The mixture A₄B₂ in a one-dimensional trap, with Gaussian forces

Four bosons A of mass 1 and two bosons B of mass 3 move in ℝ, each with p²/2m + ½mx² (ħ = ω = 1). A pair at distance r has V = exp(−r²/4) for AA, V = −2 exp(−r²/4) for AB and V = −exp(−r²/4) for BB. E is the ground-state energy.

Bounds, including those on the pairs' levels, are rounded outwards (lower ones down, upper ones up). The gap and percentages come from the printed numbers.

The total mass is 4 + 6 = 10. Post's identity makes H − 1/2 a sum of pair terms ½wp² + ½kr² + V, with k = mm′/10 and w = (m + m′)²/(10mm′). Bazley's projection certifies their levels.
pair | number | k | w | √(wk) | first order | level ≥
AA | 6 | 1/10 | 2/5 | 0.2000 | 0.1000 + 0.8165 | 0.6844
AB | 8 | 3/10 | 8/15 | 0.4000 | 0.2000 − 1.7321 | −1.6024
BB | 1 | 9/10 | 2/5 | 0.6000 | 0.3000 − 0.9258 | −0.6321
So E ≥ 0.5 + 6 × 0.6844 − 8 × 1.6024 − 0.6321 = −8.8449.

The internal kinetic energy of A₄ and B₂ can be reshared, since any normalized mix of pᵢ − P/N, pⱼ − P′/N′ and two species' relative momentum is conjugate to r, with P and P′ their total momenta. A share s from N bosons of total mass M gives like pairs w = 4s/M, and n unlike pairs √w = Σ√(s(N − 1)²/Mn) + √((M + M′)²/10MM′n). A gives 0.29 (was 2/5) to AA and 0.71 (was 3/5) to AB; B gives 0.62 (was 2/5) to AB and 0.38 (was 3/5) to BB (0.37 s to optimize).
pair | w, rounded down | √(wk) | first order | level ≥
AA | 0.29 × 1 ≥ 0.29000 | 0.17029 | 0.0851 + 0.8375 | 0.6639
AB | [√(0.71 × 9/32) + √(0.62 × 1/48) + √(5/96)]² ≥ 0.62210 | 0.4320 | 0.2160 − 1.7150 | −1.5721
BB | 0.38 × 2/3 ≥ 0.25333 | 0.47749 | 0.2387 − 0.9396 | −0.7063
Now E ≥ 0.5 + 6 × 0.6639 − 8 × 1.5721 − 0.7063 = −8.7997.

From above take exp(−½Σar²), with a = 0.0065 for AA, 0.55 for AB and 1.1 for BB. A pair has ⟨r²⟩ = (1/2)R and ⟨exp(−r²/4)⟩ = (1 + R/4)^(−1/2), where R is its resistance in a network of conductances a. Modes within A have stiffness 4 × 0.0065 + 2 × 0.55 = 1.126 and within B have stiffness 4 × 0.55 + 2 × 1.1 = 4.4. Energies are rounded up.
pair | R | (1/4)a(1/m + 1/m′) | (1/4)kR | ⟨V⟩ | all such pairs
AA | 2/1.126 ≈ 1.7762 | 0.0033 | 0.0445 | 0.8322 | 5.2800
AB | (3/4)/1.126 + (1/2)/4.4 + 1/4.400 ≈ 1.007 | 0.1834 | 0.0756 | −1.7876 | −12.2288
BB | 2/4.4 ≈ 0.4545 | 0.1834 | 0.1023 | −0.9476 | −0.6619
With the centre of mass, E ≤ −7.1107.

So −8.7997 ≤ E ≤ −7.1107. The gap 1.6890 is 8.4% of the trial state's Σ|⟨V⟩| = 20.2, and resharing closed 3% of Post's. Gaussians of the unrounded widths overshoot the reshared levels by totals of 1.5217 for AA, 0.1164 for AB and 0.0003 for BB, leaving 0.0506 for the trial state's extra kinetic energy and rounding. Attraction wins, as E is below the free 3. Without the trap this state has internal energy −8.584 or less, so some of the atoms bind by themselves.

Changing only AB gives:
V for AB | A's share to AB | Post | reshared | upper
2 exp(−r²/4) | 0.53 | 16.746 | 16.755 | 18.545
−exp(−r²/4) | 0.64 | −1.531 | −1.524 | −0.060
−4 exp(−r²/4) | 0.8 | −23.769 | −23.610 | −21.672